Ground-state bootstrap of a soft mode with two components

On the whole of ℝ², with ħ = 1, H = ½(p_x² + p_y²) + V and
  V = 0.25(x² + y²) − 0.1(x² + y²)² − 0.5x²y² + 0.1(x² + y²)³ + 2xy.
Bound the ground energy E₀ on both sides.

Bounds, including derived ones, are rounded outwards (lower ones down, upper ones up). Widths and growth factors come from the printed numbers, and keep two significant digits.

Expanded, V = 0.1x⁶ + 0.3x⁴y² + 0.3x²y⁴ + 0.1y⁶ − 0.1x⁴ − 0.7x²y² − 0.1y⁴ + 0.25x² + 2xy + 0.25y². The ground state is invariant under (x, y) → (−x, −y) and (x, y) → (y, x). The partial derivatives of V are
  V_x = 0.6x⁵ + 1.2x³y² + 0.6xy⁴ − 0.4x³ − 1.4xy² + 0.5x + 2y
  V_y = 0.6x⁴y + 1.2x²y³ + 0.6y⁵ − 1.4x²y − 0.4y³ + 2x + 0.5y
Stationarity, ⟨[H, O]⟩ = 0, gives
  O = xp_x: ⟨p_x²⟩ = 0.6⟨x⁶⟩ + 1.2⟨x⁴y²⟩ + 0.6⟨x²y⁴⟩ − 0.4⟨x⁴⟩ − 1.4⟨x²y²⟩ + 0.5⟨x²⟩ + 2⟨xy⟩
So E₀ = ⟨ε⟩, with ε = 0.4x⁶ + 1.2x⁴y² + 1.2x²y⁴ + 0.4y⁶ − 0.3x⁴ − 2.1x²y² − 0.3y⁴ + 0.5x² + 4xy + 0.5y².

Every state has ⟨O†O⟩ ≥ 0, and the ground state also has ⟨O†[H, O]⟩ ≥ 0, as O cannot lower its energy. For O = ∂_x + W, with a polynomial W, these are ⟨P⟩ ≥ 0 and ⟨N⟩ ≥ 0, where
  P = xV_x + W² − W_x, N = ½V_xx − 2WV_x + 0.5|∇W|², and likewise in the other variables.

From below:
  O = ∂_x + 0.49x + y + 0.31x³ − 0.29x²y + 0.26xy² − 0.04y³: P₁ = 0.6961x⁶ − 0.1798x⁵y + 1.4453x⁴y² − 0.1756x³y³ + 0.6908x²y⁴ − 0.0208xy⁵ + 0.0016y⁶ − 0.0962x⁴ + 0.3358x³y − 1.7252x²y² + 0.4808xy³ − 0.08y⁴ − 0.1899x² + 3.56xy + 0.74y² − 0.49
  O = ∂_y + x + 0.49y − 0.04x³ + 0.26x²y − 0.29xy² + 0.31y³: P₂ = 0.0016x⁶ − 0.0208x⁵y + 0.6908x⁴y² − 0.1756x³y³ + 1.4453x²y⁴ − 0.1798xy⁵ + 0.6961y⁶ − 0.08x⁴ + 0.4808x³y − 1.7252x²y² + 0.3358xy³ − 0.0962y⁴ + 0.74x² + 3.56xy − 0.1899y² − 0.49
  ε − 0.498P₁ − 0.498P₂ = 0.0525454x⁶ + 0.0998988x⁵y + 0.1362222x⁴y² + 0.1748976x³y³ + 0.1362222x²y⁴ + 0.0998988xy⁵ + 0.0525454y⁶ − 0.2122524x⁴ − 0.4066668x³y − 0.3817008x²y² − 0.4066668xy³ − 0.2122524y⁴ + 0.2260502x² + 0.45424xy + 0.2260502y² + 0.48804
This equals 0.487 + Σ vᵀGv, where the positive pivots of G's Gaussian elimination show that it is a sum of squares:
  v = (xy, 1), G = [0.0070192, 0.00152; 0.00152, 0.00104], pivots ≈ 0.0070, 7.1×10⁻⁴
  v = (y³, xy², x²y, x³, y, x), G = [0.0525454, 0.0499494, 0.04279, 0.04723, −0.1061262, −0.1054; 0.0499494, 0.0506422, 0.0402188, 0.04279, −0.0979334, −0.09718; 0.04279, 0.0402188, 0.0506422, 0.0499494, −0.09718, −0.09794; 0.04723, 0.04279, 0.0499494, 0.0525454, −0.1053934, −0.1061262; −0.1061262, −0.0979334, −0.09718, −0.1053934, 0.2260502, 0.2256; −0.1054, −0.09718, −0.09794, −0.1061262, 0.2256, 0.2260502], pivots ≈ 0.053, 0.0032, 0.016, 7.4×10⁻⁴, 0.0015, 5.1×10⁻⁴
Hence E₀ ≥ 0.487.

From above:
  O = ∂_x + 2x + 0.3y + 0.1x²y − 0.1y³: N₃ = −0.12x⁷y − 0.12x⁵y³ + 0.12x³y⁵ + 0.12xy⁷ − 2.4x⁶ − 0.28x⁵y − 4.8x⁴y² − 0.52x³y³ − 2.4x²y⁴ − 0.64xy⁵ + 3.105x⁴ + 0.14x³y + 6.99x²y² + 0.94xy³ + 0.745y⁴ − 2.57x² − 7.9xy − 1.99y² + 2.295
  O = ∂_y + 0.3x + 2y − 0.1x³ + 0.1xy²: N₄ = 0.12x⁷y + 0.12x⁵y³ − 0.12x³y⁵ − 0.12xy⁷ − 0.64x⁵y − 2.4x⁴y² − 0.52x³y³ − 4.8x²y⁴ − 0.28xy⁵ − 2.4y⁶ + 0.745x⁴ + 0.94x³y + 6.99x²y² + 0.14xy³ + 3.105y⁴ − 1.99x² − 7.9xy − 2.57y² + 2.295
  −ε − 0.25N₃ − 0.25N₄ = 0.2x⁶ + 0.23x⁵y + 0.6x⁴y² + 0.26x³y³ + 0.6x²y⁴ + 0.23xy⁵ + 0.2y⁶ − 0.6625x⁴ − 0.27x³y − 1.395x²y² − 0.27xy³ − 0.6625y⁴ + 0.64x² − 0.05xy + 0.64y² − 1.1475
This equals −1.2 + Σ vᵀGv:
  v = (xy, 1), G = [0.0198, 0.0242; 0.0242, 0.0525], pivots ≈ 0.020, 0.023
  v = (y³, xy², x²y, x³, y, x), G = [0.2, 0.115, 0.1589, −0.02263, −0.33125, 0.0099; 0.115, 0.2822, 0.15263, 0.1589, −0.1449, −0.3537; 0.1589, 0.15263, 0.2822, 0.115, −0.3537, −0.1449; −0.02263, 0.1589, 0.115, 0.2, 0.0099, −0.33125; −0.33125, −0.1449, −0.3537, 0.0099, 0.64, −0.0492; 0.0099, −0.3537, −0.1449, −0.33125, −0.0492, 0.64], pivots ≈ 0.20, 0.22, 0.14, 0.0095, 0.0044, 0.0014
Hence E₀ ≤ 1.2.

Give weight 1 to x and y and weight 3 to each momentum. Both conditions, for all O up to a total weight, and stationarity, for products of two such O, form a semidefinite program in the moments. Its least and greatest ⟨H⟩ bound E₀, and its duals are checked exactly. The width between the bounds is relative to the zero-point energy, E₀ − min V ≈ 2.25.

constraints | free moments | lower | upper | width | seconds
⟨V⟩ with position moments only | 9 | −1.7188 | none | — | 0.02
weight 3, without ⟨O†[H, O]⟩ ≥ 0 | 9 | 0.493 | none | — | 0.03
weight 3 (12 operators) | 12 | 0.493 | 1.09 | 0.27 | 0.07
weight 4 (21 operators) | 21 | 0.5190 | 0.65 | 0.058 | 0.1
weight 5 (33 operators) | 31 | 0.5268 | 0.602 | 0.033 | 0.2
weight 6 (51 operators) | 42 | 0.527864 | 0.5328 | 0.0022 | 0.5
weight 7 (75 operators) | 57 | 0.52792812 | 0.52792908 | 4.3×10⁻⁷ | 0.9
weight 8 (105 operators) | 75 | 0.52792843 | 0.52792845 | 8.9×10⁻⁹ | 2

Trial states give E₀ ≤ 0.72 (Hartree product) and E₀ ≤ 0.52792845 (44 oscillator states a variable). The bootstrap's upper bound passes the first at weight 4.

With constraints left out at weight 6, each bound's distance from the opposite end of the best interval, [0.52792843, 0.52792845], grows by the factor in brackets:

restriction | lower | upper
momenta appear in no product | 0.5209 (×110) | 1.00 (×97)
no product of two momenta | 0.52774 (×2.9) | 0.593 (×13)
no O above weight 3 mixes variables | 0.5202 (×120) | 0.73 (×41)
⟨O†O⟩ only without momenta | 0.514 (×220) | 0.65 (×25)
⟨O†[H, O]⟩ ≥ 0 only to weight 5, stationarity kept | 0.52781 (×1.8) | 0.5353 (×1.5)

The same constraints bound other means. The further columns are uncertified.

mean of | certified at weight 6 | a loose optimum at weight 3, without ⟨O†[H, O]⟩ ≥ 0 | Hartree product state
x² | [0.6574, 0.6661] | 0.8192 | 0.74
xy | [−0.4183, −0.4085] | −0.58 | −0.47
x⁴ | [0.929, 0.943] | 1.140 | 1.09
p_x² | [0.7723, 0.7812] | 0.90 | 0.97

The loose optimum has ⟨x⁴⟩/⟨x²⟩² = 1.70, while the true ratio is in [2.093, 2.182]. The variance of x is at least 0.657, so the dipole sum rule makes its polarizability at least 4 × 0.657² ≥ 1.726. The harmonic approximation min V + ½Σω, with min V ≈ −1.719 and ω ≈ 2.55, 3.24, gives 1.176, which is provably too high.